Lowest level of a polyomino of 13 squares with repulsive, free and hard walls

· · A B · ·
C D E F G H
I J K L · ·
M · · · · ·

In the union of these 13 unit squares, a particle has the energy ∫|∇ψ|² + ∮αψ², so that ∂ψ/∂n + αψ = 0 on the boundary. Here α = ∞ (hard, ψ = 0) along the top of AB and the bottom of GH; α = 0 (free, or Neumann) along the bottom of JKL, the top of GH and the right of H; and α = 5 on every other wall. Bound the lowest eigenvalue λ, in the continuum. Which shared edges matter most to the lower bound?

Bounds are rounded outwards (lower ones down, upper ones up). Gaps and losses come from the printed bounds.

Along a straight run of squares, the energy per unit probability is at least the lowest level of an interval with the same length and end coefficients.

direction | runs | length | α at the ends | level ≥
along x | AB | 2 | 5, 5 | 1.726
along x | CDEFGH | 6 | 0, 5 | 0.064
along x | IJKL | 4 | 5, 5 | 0.510
along x | M | 1 | 5, 5 | 5.218
along y | AEK, BFL | 3 | 0, ∞ | 0.274
along y | CIM | 3 | 5, 5 | 0.856
along y | DJ | 2 | 0, 5 | 0.510
along y | G, H | 1 | 0, ∞ | 2.467

No square's two runs are cheaper than E's, so slicing gives λ ≥ 0.338.

From above, try a piecewise bilinear ψ with these corner values:

 ·  ·  0  0  0  ·  ·
 0  2  4  7  3  1  0
 1 10 16 14  0  0  0
 1  5 20 17  4  ·  ·
 0 −1  ·  ·  ·  ·  ·

Summed over A to M, ∫|∇ψ|² = (204 + 190 + 352 + 712 + 568 + 610 + 34 + 4 + 316 + 744 + 112 + 1168 + 112)/6 = 2563/3 and ∫ψ² = (372 + 316 + 544 + 2656 + 4060 + 1576 + 52 + 4 + 802 + 6204 + 10156 + 3340 + 106)/36 = 7547/9. The integral of ψ² is 100/3 where α = 5. So λ ≤ 9189/7547 ≤ 1.218.

Hersch's method gives each shared edge its own number p, and adds p∫ψ² over that edge to the energy on one side and −p∫ψ² on the other, which changes nothing in total. Each square then separates into intervals with these Robin coefficients at their ends (α at walls), and λ is at least the lowest square's level. The table gives each interval's two coefficients and its ground state, with rounded constants and coordinates measured within the square, and adds up the exact levels, each rounded down.

square | x ends: ground state | y ends: ground state | level ≥
A | (5, 0.23): sin(1.45x + 0.28) | (−1.35, ∞): sinh(1.06(1−y)) | 2.093 − 1.127 = 0.966
B | (−0.23, 5): sin(1.15(1−x) + 0.23) | (−1.11, ∞): sinh(0.581(1−y)) | 1.316 − 0.338 = 0.978
C | (5, −0.74): sin(0.479x + 0.095) | (−0.52, 5): sin(0.855(1−y) + 0.17) | 0.229 + 0.731 = 0.960
D | (0.74, −0.38): sin(0.265x + 0.34) | (−0.44, 5): sin(0.949(1−y) + 0.19) | 0.070 + 0.900 = 0.970
E | (0.38, 0.35): cos(0.829x − 0.43) | (−0.42, 1.35): sin(0.525(1−y) + 0.37) | 0.687 + 0.275 = 0.962
F | (−0.35, 1.21): sin(0.581(1−x) + 0.45) | (−0.13, 1.11): cos(0.789y + 0.16) | 0.337 + 0.623 = 0.960
G | (−1.21, 1.03): cosh(1.23(1−x) + 1.2) | (∞, 0): sin(πy/2) | −1.509 + 2.467 = 0.958
H | (−1.03, 0): cosh(1.22(1−x)) | (∞, 0): sin(πy/2) | −1.500 + 2.467 = 0.967
I | (5, −1.16): sinh(0.942x + 0.19) | (2.09, 0.52): sin(1.36y + 0.58) | −0.887 + 1.848 = 0.961
J | (1.16, −0.18): sin(0.759x + 0.58) | (0, 0.44): cos(0.618y) | 0.575 + 0.382 = 0.957
K | (0.18, 0.47): cos(0.774x − 0.23) | (0, 0.42): cos(0.606y) | 0.599 + 0.367 = 0.966
L | (−0.47, 5): sin(0.915(1−x) + 0.18) | (0, 0.13): cos(0.353y) | 0.837 + 0.124 = 0.961
M | (5, 5): sin(2.28x + 0.43) | (5, −2.09): sinh(2.06y + 0.44) | 5.218 − 4.253 = 0.965

Hence λ ≥ 0.957, set by J. Subdividing tightens this. Each row below uses the optimal p on its grid for the lower bound, and Rayleigh–Ritz with piecewise biquadratic functions for the upper one. Graded parts grow as 1:3:5:… from both ends.

parts per side | numbers p | functions | lower | upper | gap/upper | time
1 | 16 | 63 | 0.963 | 1.057 | 8.9% | 6 ms
2 equal | 84 | 231 | 0.991 | 1.041 | 4.8% | 20 ms
4 graded | 376 | 879 | 1.012 | 1.030 | 1.7% | 30 ms
8 graded | 1584 | 3423 | 1.0208 | 1.0271 | 0.61% | 0.1 s
16 graded | 6496 | 13503 | 1.0239 | 1.0262 | 0.22% | 0.7 s

The undivided squares give 0.9635 with optimal p. Here one edge at a time is held at p = 0, a plain Neumann cut, and the others are re-optimized.

edge | size of its best p | λ ≥ | loss
I–J | 1.16 | 0.7627 | 0.2008
K–L | 0.47 | 0.8475 | 0.1160
A–E | 1.35 | 0.8572 | 0.1063
F–G | 1.21 | 0.8923 | 0.0712
I–M | 2.09 | 0.8964 | 0.0671
E–K | 0.42 | 0.8999 | 0.0636
B–F | 1.11 | 0.9057 | 0.0578
D–J | 0.44 | 0.9184 | 0.0451
J–K | 0.18 | 0.9305 | 0.0330
C–D | 0.74 | 0.9369 | 0.0266
D–E | 0.38 | 0.9388 | 0.0247
E–F | 0.35 | 0.9426 | 0.0209
C–I | 0.52 | 0.9514 | 0.0121
G–H | 1.03 | 0.9577 | 0.0058

No other edge costs more than the last row. The largest p, 2.09 at I–M, isn't the most needed: its two squares hold 3.5% of the best trial state, and those of I–J hold 24%.